Lehmann's bounds on two ¹Σg⁺ levels of BH₂⁵⁺ (line, R = 2 bohr)

Two electrons move in the continuum around fixed nuclei: H(1), B and H(2) lie on a line in that order, with spacing R, where R = 2. In atomic units Ĥ = h₁ + h₂ + 1/r₁₂, with h = −∇²/2 − 1/r_H(1) − 5/r_B − 1/r_H(2). Energies omit the nuclear repulsion, 2·5/2 + 1/4 = 5.25. The point group is D∞h, of whose rotations about the z axis only multiples of 45° are used to sort the states. In the sector ¹Σg⁺ (totally symmetric), the levels are E₀ ≤ E₁ ≤ …, with each multiplet counted once. Enclose the lowest few together.

Energy bounds are rounded outwards (lower ones and ρ down, upper ones up), and certified gaps are rounded up. The height above E₀ and its percentage come from the printed bounds.

The states of h below −1.22 are counted by the eigenvalues above 1 of its Birman–Schwinger kernel. Expanding that in 1950 Sturmians, with a bound on the rest, shows that eigenvalue number 31 is at most 0.959, so there are only 30: 6×σg + 4×σu + 4×πu + 2×πg + 2×δg + δu + φu. Gaussian orbitals |i⟩ approximate those, and 4×σg + 3×σu + 2×πu + πg + δg more, marked °, allow for correlation. Bounds on their residuals prove h ≥ Σ eᵢ|i⟩⟨i| − 1.22(1 − P), where P projects on all 45. These are the main ones used below, with their radius about the centre of charge, their mean inverse distance from each kind of centre (which shows where they sit) and their e:

orbital | √⟨r²⟩ | ⟨1/r_H(1)⟩ | ⟨1/r_B⟩ | e
1σg | 0.346 | 0.50 | 5.00 | −13.505
2σg | 1.31 | 0.54 | 1.23 | −4.153
3σg | 2.0 | 0.79 | 0.66 | −2.768
4σg | 2.5 | 0.39 | 0.61 | −2.124
5σg | 3.4 | 0.40 | 0.42 | −1.482
6σg | 4.2 | 0.31 | 0.38 | −1.309
7σg° | 1.9 | 1.46 | 0.76 | −0.678

Without repulsion a configuration has its bare energy, the sum of its e. A state with an electron outside P is only known to lie above −13.505 − 1.22 = −14.725, a ceiling on every bound from these orbitals. Bazley's projection restores part of the repulsion: by Cauchy–Schwarz, 1/r₁₂ is at least the operator that is (Q r₁₂ Q)⁻¹ on a set Q of configurations and 0 elsewhere, so that replacement lowers every level.

Alone in Q, a configuration is lifted by 1/⟨r₁₂⟩, which is less than its true ⟨1/r₁₂⟩, while the others stay at their bare energies. The lowest few are:

sector | configuration | bare | ⟨r₁₂⟩ | bare + 1/⟨r₁₂⟩ | ⟨1/r₁₂⟩
¹Σg⁺ | (1σg)² | −13.505 − 13.505 = −27.010 | 0.4374 | −24.72 | 3.13
¹Σg⁺ | 1σg 2σg | −13.505 − 4.153 = −17.658 | 1.251 | −16.86 | 1.14
¹Σg⁺ | 1σg 3σg | −13.505 − 2.768 = −16.273 | 1.928 | −15.75 | 0.642
¹Σg⁺ | 1σg 4σg | −13.505 − 2.124 = −15.629 | 2.367 | −15.21 | 0.587
¹Σg⁺ | 1σg 5σg | −13.505 − 1.482 = −14.987 | 3.220 | −14.68 | 0.417
¹Σg⁺ | 1σg 6σg | −13.505 − 1.309 = −14.814 | 3.901 | −14.56 | 0.371
¹Σg⁺ | 1σg 7σg° | −13.505 − 0.678 = −14.183 | 1.796 | −13.63 | 0.739

That projection supplies a ρ ≤ Eₙ. Take the lowest n Ritz functions ψ of K correlated Gaussians, with upper bounds λ and residuals r = (Ĥ − λ)ψ. If their matrix of (Ĥ − x)(Ĥ − ρ) has k negative eigenvalues, then at least k levels lie between x and ρ, so Eₙ₋ₖ > x. That is Lehmann's bound. Even with half its kinetic energy, h is certified to stay above −29. So with T the electrons' kinetic energy and any s > 0, Ĥ + c ≥ (T + s)/2 for c = 58 + s/2. Dividing the product by Ĥ + c gives a weighted bound, in which (ρ + c)μ takes the place of ‖r‖² when x is near λ, for a certified μ ≥ 2⟨r|(T + s)⁻¹|r⟩. For comparison, "one by one" estimates the gap from applying that to single functions from the top down, each taking as its ρ the better of the result for the level above and Bazley's bound on it.

¹Σg⁺ has 10·11/2 (σg⊗σg) + 7·8/2 (σu⊗σu) + 6·7/2 (πu⊗πu) + 3·4/2 (πg⊗πg) + 3·4/2 (δg⊗δg) + 1·2/2 (δu⊗δu) + 1·2/2 (φu⊗φu) = 118 configurations. With Q made from the lowest orbitals:

orbitals | size of Q | E₀ ≥ | E₁ ≥ | E₂ ≥
1 | 1 | −24.724 | −17.658 | −16.273
2 | 2 | −24.722 | −17.658 | −16.273
3 | 4 | −24.662 | −16.824 | −16.273
5 | 5 | −24.658 | −16.818 | −16.273
7 | 10 | −24.645 | −16.805 | −15.725
13 | 14 | −24.642 | −16.805 | −15.725
18 | 29 | −24.626 | −16.776 | −15.705
30 | 49 | −24.617 | −16.767 | −15.705
36 | 80 | −24.541 | −16.727 | −15.682
45 | 118 | −24.228 | −16.662 | −15.659

Take n = 2, ρ = −15.659, s = 20 and c = 68. In brackets is each Ritz value's gap to its weighted lower bound, with both rounded outwards:

K | λ₀ | λ₁ | seconds
8 | −23.982 (2.672) | −16.515 (8.170) | 0.2
16 | −24.023 (0.116) | −16.611 (1.445) | 0.4
32 | −24.030 (0.017) | −16.628 (0.181) | 0.9
64 | −24.03102 (0.00096) | −16.629 (0.014) | 3.0
128 | −24.031079 (0.000057) | −16.62984 (0.00101) | 11
256 | −24.0310820 (0.0000099) | −16.62985 (0.00031) | 41

At K = 256, the certified gaps compare with the estimates from the matrix's diagonal alone:

level | ‖r‖²/(ρ − λ) | unweighted gap | μ(ρ + c)/(ρ − λ) | weighted gap | one by one
E₀ | 2.65/8.3720820 ≈ 0.32 | 0.32 | 1.56×10⁻⁶·52.341/8.3720820 ≈ 9.8×10⁻⁶ | 0.0000099 | 1.1×10⁻⁵
E₁ | 3.51/0.97085 ≈ 3.6 | 3.7 | 5.49×10⁻⁶·52.341/0.97085 ≈ 0.00030 | 0.00031 | 0.00030

level | leading configurations (uncertified) | best enclosure | height above E₀
E₀ | (1σg)² 98% | [−24.0310919, −24.0310820] | —
E₁ | 1σg 2σg 92% | [−16.63016, −16.62985] | [7.4009220, 7.4012419] (±0.0022%)